Bounds on the lowest ²B₂ and ⁴B₂ levels of three electrons on three charges 5/4 (isosceles triangle with apex angle 90°, R = 1.25 bohr)

Three electrons move in the continuum around fixed point charges: X(1) and X(3) are each a distance R from X(2), at an angle of 90°, where R = 1.25. In atomic units Ĥ = h₁ + h₂ + h₃ + 1/r₁₂ + 1/r₁₃ + 1/r₂₃, with h = −∇²/2 − (5/4)/r_X(1) − (5/4)/r_X(2) − (5/4)/r_X(3). Energies omit the Coulomb energy among the centres, 2·(25/16)/1.25 + (25/16)/1.768 ≈ 3.384. The point group is C2v, with X(1) at (0, 0.88, −0.29), X(2) at (0, 0, 0.59) and X(3) at (0, −0.88, −0.29). In each of the sectors ²B₂ (transforming like y) and ⁴B₂, the levels are E₀ ≤ E₁ ≤ …, with each multiplet counted once. Enclose E₀.

Bounds are rounded outwards (lower ones and ρ down, upper ones up). Percentage gaps come from the printed numbers.

The simplest bound unites the centres. With the hydrogen-like g_A = −∇²/2 − 3.75/r_A, h = (1/3)g_X(1) + (1/3)g_X(2) + (1/3)g_X(3), so dropping the repulsion and filling each g's shells gives at least −15.8203125 for doublets (1s² 2s) and −10.546875 for quartets (1s 2s 2p). The states of h below −0.327 are counted by the eigenvalues above 1 of its Birman–Schwinger kernel. Expanding that in 1518 Sturmians, with a bound on the rest, shows that eigenvalue number 31 is at most 0.959, so there are only 30: 13×a₁ + 7×b₂ + 7×b₁ + 3×a₂. Gaussian orbitals |i⟩ approximate those, and 5×a₁ + 2×b₂ + a₂ + 2×b₁ more allow for correlation. Bounds on their residuals prove h ≥ Σ eᵢ|i⟩⟨i| − 0.327(1 − P), where P projects on all 40. These are the main ones used below, with their radius about the centre of charge, their mean inverse distance from each kind of centre (which shows where they sit) and their e:

orbital | √⟨r²⟩ | ⟨1/r_X(1)⟩ | ⟨1/r_X(2)⟩ | e
1a₁ | 1.06 | 1.00 | 1.29 | −2.9181
1b₂ | 1.50 | 1.05 | 0.72 | −1.9053
2a₁ | 1.63 | 0.73 | 0.98 | −1.6062
1b₁ | 1.95 | 0.58 | 0.63 | −1.3346
3a₁ | 2.7 | 0.46 | 0.54 | −1.0926
4a₁ | 2.8 | 0.51 | 0.45 | −0.8646
2b₂ | 3.0 | 0.45 | 0.44 | −0.8279
1a₂ | 3.0 | 0.41 | 0.39 | −0.7745
3b₂ | 3.6 | 0.40 | 0.36 | −0.7730
5a₁ | 3.3 | 0.37 | 0.39 | −0.7372

Without repulsion a configuration has its bare energy, the sum of its e. Bazley's projection restores part of the repulsion: by Cauchy–Schwarz, 1/r₁₂ is at least the operator that is (Q r₁₂ Q)⁻¹ on a set Q of orbital pairs and 0 elsewhere. One use of it is to split Ĥ into pairs, as half the sum of hᵢ + hⱼ + 2/rᵢⱼ. Each term is then above −3.755 (³B₂) as a triplet and −4.276 (¹A₁) as a singlet. That gives (3/4)(−3.755 − 4.276) ≥ −6.024 for doublets, which have on average 3/2 pairs of each kind, and (3/2)(−3.755) ≥ −5.633 for quartets, whose three pairs are all triplets. With the three projected repulsions kept together, a state with an electron outside P is only known to lie above the other two electrons' bound plus that electron's −0.327. That is a ceiling on the bounds, at −5.002 − 0.327 = −5.329 for doublets and −4.270 − 0.327 = −4.597 for quartets. With all pairs in Q, the sectors with the lowest bounds are:

sector | lowest configuration | bare | configurations | E₀ ≥
²B₂ | (1a₁)² 1b₂ | −2.9181 − 2.9181 − 1.9053 = −7.7415 | 5325 | −5.730
²A₁ | (1a₁)² 2a₁ | −2.9181 − 2.9181 − 1.6062 = −7.4424 | 5790 | −5.508
²B₁ | (1a₁)² 1b₁ | −2.9181 − 2.9181 − 1.3346 = −7.1708 | 5325 | −5.390
²A₂ | (1a₁)² 1a₂ | −2.9181 − 2.9181 − 0.7745 = −6.6107 | 4880 | ceiling
⁴B₂ | 1a₁ 1b₂ 2a₁ | −2.9181 − 1.9053 − 1.6062 = −6.4296 | 2487 | −4.867
⁴A₂ | 1a₁ 1b₂ 1b₁ | −2.9181 − 1.9053 − 1.3346 = −6.1580 | 2362 | −4.699
⁴B₁ | 1a₁ 2a₁ 1b₁ | −2.9181 − 1.6062 − 1.3346 = −5.8589 | 2487 | ceiling
⁴A₁ | 1a₁ 1b₂ 2b₂ | −2.9181 − 1.9053 − 0.8279 = −5.6513 | 2544 | ceiling

The next bare energies in ²B₂ are (1a₁)² 2b₂ at −6.6641, (1a₁)² 3b₂ at −6.6092 and 1a₁ 1b₂ 2a₁ at −6.4296. The next bare energies in ⁴B₂ are 1a₁ 1b₂ 3a₁ at −5.9160, 1a₁ 1b₂ 4a₁ at −5.6880 and 1a₁ 1b₂ 5a₁ at −5.5606. With Q limited to pairs of the lowest orbitals (32 s in all), the ceiling and the first two levels' bounds are:

orbitals | ²B₂ ceiling | E₀ ≥ | E₁ ≥ | ⁴B₂ ceiling | E₀ ≥ | E₁ ≥
2 | −5.415 | −5.922 | −5.916 | −4.852 | −5.922 | −5.408
3 | −5.405 | −5.906 | −5.860 | −4.641 | −5.407 | −5.179
4 | −5.401 | −5.902 | −5.856 | −4.641 | −5.407 | −5.179
6 | −5.384 | −5.885 | −5.831 | −4.630 | −5.040 | −5.019
9 | −5.382 | −5.821 | −5.512 | −4.623 | −5.034 | −5.012
13 | −5.379 | −5.817 | −5.509 | −4.623 | −4.920 | −4.860
30 | −5.371 | −5.803 | ceiling | −4.618 | −4.910 | −4.680
35 | −5.364 | −5.780 | ceiling | −4.612 | −4.892 | −4.672
40 | −5.329 | −5.730 | ceiling | −4.597 | −4.867 | −4.650

For a normalized ψ of K symmetrized correlated Gaussians, λ = ⟨Ĥ⟩ is an upper bound and r = (Ĥ − λ)ψ is the residual. If λ < ρ ≤ E₁, then (Ĥ − E₀)(Ĥ − ρ) ≥ 0, which gives Temple's E₀ ≥ λ − ‖r‖²/(ρ − λ). Even with half its kinetic energy, h is certified to stay above −3.9. So with T the electrons' kinetic energy and any s > 0, Ĥ + c ≥ (T + s)/2 for c = 11.7 + s/2. Dividing the product by Ĥ + c discounts the residual's short wavelengths, and gives the weighted bound E₀ ≥ λ − μ(ρ + c)/(ρ − λ) for a certified μ ≥ 2⟨r|(T + s)⁻¹|r⟩. Both norms are rounded up far enough to cover the rounding of λ.

²B₂ has ρ = −5.329, s = 2 and c = 12.7:

K | λ | ‖r‖² | μ | Temple's bound | weighted bound | seconds
2 | −5.492 | 3.38 | 0.292 | −26.3 | −18.697 | 0.2
4 | −5.580 | 2.61 | 0.148 | −16.0 | −9.927 | 0.5
8 | −5.630 | 2.03 | 0.0714 | −12.38 | −7.379 | 1.1
16 | −5.655 | 1.33 | 0.0326 | −9.74 | −6.393 | 2.5
32 | −5.666 | 0.846 | 0.0123 | −8.18 | −5.936 | 6.3
64 | −5.6710 | 0.552 | 0.00358 | −7.29 | −5.7482 | 25
128 | −5.6722 | 0.283 | 0.000998 | −6.497 | −5.6937 | 87

In the last row ρ − λ = 0.3432, so the weighted bound subtracts 0.000998·7.371/0.3432 ≤ 0.0215.

⁴B₂ has ρ = −4.65, s = 2 and c = 12.7:

K | λ | ‖r‖² | μ | Temple's bound | weighted bound | seconds
2 | −4.574 | 3.00 | 0.323 | no bound | no bound | 0.2
4 | −4.727 | 2.58 | 0.175 | −38.3 | −23.023 | 0.6
8 | −4.796 | 2.01 | 0.0817 | −18.6 | −9.301 | 1.2
16 | −4.826 | 1.51 | 0.0378 | −13.41 | −6.555 | 3.1
32 | −4.840 | 0.968 | 0.0142 | −9.94 | −5.442 | 8.5
64 | −4.846 | 0.519 | 0.00373 | −7.50 | −5.000 | 27
128 | −4.8473 | 0.264 | 0.00109 | −6.19 | −4.8918 | 92

In the last row ρ − λ = 0.1973, so the weighted bound subtracts 0.00109·8.05/0.1973 ≤ 0.0445.

Here are the lower bounds together. In brackets is each one's gap to the best upper bound, relative to the ionization energy (the ion's ground energy, from a separate trial function, less this level's upper bound: −4.968 + 5.672 = 0.704 for ²B₂) and the mean electron repulsion (1.438 for ⁴B₂).

method | ²B₂ | ⁴B₂
united centres | −15.821 (1442%) | −10.547 (396%)
bare | −7.7415 (294%) | −6.4296 (110%)
pairs | −6.024 (50%) | −5.633 (55%)
Bazley, 40 orbitals | −5.730 (8.2%) | −4.867 (1.4%)
Temple | −6.497 (117%) | −6.19 (93%)
weighted | −5.6937 (3.1%) | −4.8918 (3.1%)
E₀ ∈ | [−5.6937, −5.6722] | [−4.867, −4.8473]

⁴B₂ − ²B₂ is in [0.8052, 0.8464], and the first row whose bound on ⁴B₂ proves that order is "pairs". Adding at least 3.383 for the centres puts ²B₂ above −2.311, at least 0.032 above separated centres with one 1s electron on a charge 5/4, one 1s electron on another charge 5/4 and one 1s electron on another charge 5/4 (−25/32 − 25/32 − 25/32 = −2.34375). Adding at least 3.383 for the centres puts ⁴B₂ above −1.484, at least 0.859 above separated centres with one 1s electron on a charge 5/4, one 1s electron on another charge 5/4 and one 1s electron on another charge 5/4. The lowest doublet is ²B₂, as the same methods give ²A₁ ≥ −5.508, ²B₁ ≥ −5.390 and at least −5.329 in every other sector. The lowest quartet is ⁴B₂, as the same methods give ⁴A₂ ≥ −4.699 and at least −4.597 in every other sector. The last trial functions have these means, which are not bounds (Σ runs over the electrons or their pairs, and equivalent centres are averaged):

state | kinetic energy | r₁₂ | Σ1/rᵢⱼ | Σ1/r_X(1) | Σ1/r_X(2)
²B₂ | 3.035 | 2.06 | 1.840 | 2.755 | 2.928
⁴B₂ | 3.293 | 2.44 | 1.438 | 2.511 | 2.641